Sharing out the kinetic energy in BeH₄⁷⁺ as a piece of the face-centred cubic lattice

Nuclei 1–5, of charges 1, 1, 1, 1, 4, are fixed at (0,0,1), (0,1,0), (1,0,0), (1,2,0) and (2,2,1), in units of 0.5/√2. An electron in ℝ³, at distances r₁, …, r₅ from them, has H = −½Δ − 1/r₁ − 1/r₂ − 1/r₃ − 1/r₄ − 4/r₅ in atomic units. How well do fragments of fewer than 5 nuclei bound its ground energy E from below?

Bounds are rounded outwards (lower ones down, upper ones up). Gaps, and the percentages of them closed, come from the printed bounds.

The point group is C₁, and no two sites are equivalent. The distances are
site | to 1 | to 2 | to 3 | to 4 | to 5
1 | 0 | 0.5 | 0.5 | 0.866 | 1
2 | 0.5 | 0 | 0.5 | 0.5 | 0.866
3 | 0.5 | 0.5 | 0 | 0.707 | 0.866
4 | 0.866 | 0.5 | 0.707 | 0 | 0.5
5 | 1 | 0.866 | 0.866 | 0.5 | 0

If H is an average of Hamiltonians with charges on fewer sites, E is at least the average of their ground energies, since H's ground state is a trial state for each of these fragments. Single atoms do best with charge 8 each and the weights 1/8, 1/8, 1/8, 1/8 and 1/2, which gives E ≥ −32. For more sites, a search with linear programs picks weights, and charges in steps of 0.5. Beyond pairs it skips some sets of sites, favouring the most spread out. Pairs are certified in spheroidal coordinates, larger fragments by Birman–Schwinger.

With nearest-neighbour pairs:
−½Δ − 5.5/r₁ − 5.5/r₂ (sites 0.5 apart) ≥ −28.73, weight 1/11
−½Δ − 5.5/r₁ − 5.5/r₃ (sites 0.5 apart) ≥ −28.73, weight 1/11
−½Δ − 5.5/r₂ − 5.5/r₃ (sites 0.5 apart) ≥ −28.73, weight 1/11
−½Δ − 1/r₄ − 5.5/r₅ (sites 0.5 apart) ≥ −17.14, weight 2/11
−½Δ − 1.5/r₄ − 5.5/r₅ ≥ −18.17, weight 6/11
The charges add up: (1/11)(5.5) + (1/11)(5.5) = 1 on {1}; (1/11)(5.5) + (1/11)(5.5) = 1 on {2}; (1/11)(5.5) + (1/11)(5.5) = 1 on {3}; (2/11)(1) + (6/11)(1.5) = 1 on {4}; (2/11)(5.5) + (6/11)(5.5) = 4 on {5}. So E ≥ −(1/11)(28.73) − (1/11)(28.73) − (1/11)(28.73) − (2/11)(17.14) − (6/11)(18.17) ≥ −20.87.

With all pairs:
−½Δ − 4.5/r₁ − 4.5/r₅ (sites 1 apart) ≥ −15.32, weight 2/9
−½Δ − 4/r₂ − 4/r₅ (sites 0.866 apart) ≥ −13.62, weight 5/28
−½Δ − 4.5/r₂ − 4.5/r₅ ≥ −16.32, weight 4/63
−½Δ − 4/r₃ − 4/r₅ (sites 0.866 apart) ≥ −13.62, weight 1/4
−½Δ − 3.5/r₄ − 3.5/r₅ (sites 0.5 apart) ≥ −14.34, weight 2/7
The charges add up: (2/9)(4.5) = 1 on {1}; (5/28)(4) + (4/63)(4.5) = 1 on {2}; (1/4)(4) = 1 on {3}; (2/7)(3.5) = 1 on {4}; (2/9)(4.5) + (5/28)(4) + (4/63)(4.5) + (1/4)(4) + (2/7)(3.5) = 4 on {5}. So E ≥ −(2/9)(15.32) − (5/28)(13.62) − (4/63)(16.32) − (1/4)(13.62) − (2/7)(14.34) ≥ −14.38.

With triples:
−½Δ − 3/r₁ − 1.5/r₄ − 4/r₅ (sites 0.866, 1, 0.5 apart) ≥ −14.25, weight 2/15
−½Δ − 3/r₁ − 2/r₄ − 4/r₅ ≥ −15.39, weight 1/5
−½Δ − 2.5/r₂ − 1/r₃ − 4/r₅ (sites 0.5, 0.866, 0.866 apart) ≥ −12.35, weight 2/5
−½Δ − 2/r₃ − 1.5/r₄ − 4/r₅ (sites 0.707, 0.866, 0.5 apart) ≥ −13.51, weight 2/15
−½Δ − 2.5/r₃ − 1.5/r₄ − 4/r₅ ≥ −14.18, weight 2/15
The charges add up: (2/15)(3) + (1/5)(3) = 1 on {1}; (2/5)(2.5) = 1 on {2}; (2/5)(1) + (2/15)(2) + (2/15)(2.5) = 1 on {3}; (2/15)(1.5) + (1/5)(2) + (2/15)(1.5) + (2/15)(1.5) = 1 on {4}; (2/15)(4) + (1/5)(4) + (2/5)(4) + (2/15)(4) + (2/15)(4) = 4 on {5}. So E ≥ −(2/15)(14.25) − (1/5)(15.39) − (2/5)(12.35) − (2/15)(13.51) − (2/15)(14.18) ≥ −13.61.

With quadruples:
−½Δ − 2/r₁ − 1/r₂ − 1/r₄ − 4/r₅ (sites 0.5, 0.866, 1, 0.5, 0.866, 0.5 apart) ≥ −13.37, weight 1/3
−½Δ − 1.5/r₁ − 1.5/r₃ − 1/r₄ − 4/r₅ (sites 0.5, 0.866, 1, 0.707, 0.866, 0.5 apart) ≥ −13.44, weight 2/9
−½Δ − 1.5/r₂ − 1.5/r₃ − 1/r₄ − 4/r₅ (sites 0.5, 0.5, 0.866, 0.707, 0.866, 0.5 apart) ≥ −13.77, weight 4/9
The charges add up: (1/3)(2) + (2/9)(1.5) = 1 on {1}; (1/3)(1) + (4/9)(1.5) = 1 on {2}; (2/9)(1.5) + (4/9)(1.5) = 1 on {3}; (1/3)(1) + (2/9)(1) + (4/9)(1) = 1 on {4}; (1/3)(4) + (2/9)(4) + (4/9)(4) = 4 on {5}. So E ≥ −(1/3)(13.37) − (2/9)(13.44) − (4/9)(13.77) ≥ −13.57.

All 5 nuclei together, with 8 Sturmian shells each, give −13.57 ≤ E ≤ −13.42 in 1.9 s. Gaps are measured from −13.42.
fragments | site sets tried | lower | gap/(−E) | previous gap closed | added time
atoms | 5 | −32 | 138% | – | –
nearest-neighbour pairs | 5 | −20.87 | 56% | 60% | 0.8 s
all pairs | 10 | −14.38 | 7.2% | 87% | 0.6 s
triples | 7 | −13.61 | 1.4% | 80% | 17 s
quadruples | 4 | −13.57 | 1.1% | 21% | 32 s
About 24% of the last gap is slack in the fragments' own floors, judging by uncertified energies.

By weight, the chosen pairs are 0.791 apart, against 0.681 over all 10 pairs. Searching again without one pair takes −14.38 to −16.80 for {2,5}, −16.34 for {3,5}, −16.20 for {1,5} and −15.94 for {4,5}. The pair bound lets each fragment choose its own state, with these uncertified moments:
state | ⟨−½Δ⟩ | ⟨1/r⟩ at 1 | ⟨1/r⟩ at 2 | ⟨1/r⟩ at 3 | ⟨1/r⟩ at 4 | ⟨1/r⟩ at 5
{1,5}, charges 4.5, 4.5 | 8.84 | 2.68 | – | – | – | 2.68
{2,5}, charges 4, 4 | 7.21 | – | 2.60 | – | – | 2.60
{2,5}, charges 4.5, 4.5 | 8.90 | – | 2.80 | – | – | 2.80
{3,5}, charges 4, 4 | 7.21 | – | – | 2.60 | – | 2.60
{4,5}, charges 3.5, 3.5 | 8.09 | – | – | – | 3.20 | 3.20
all 5 | 7.9 | 1.11 | 1.34 | 1.30 | 2.17 | 3.87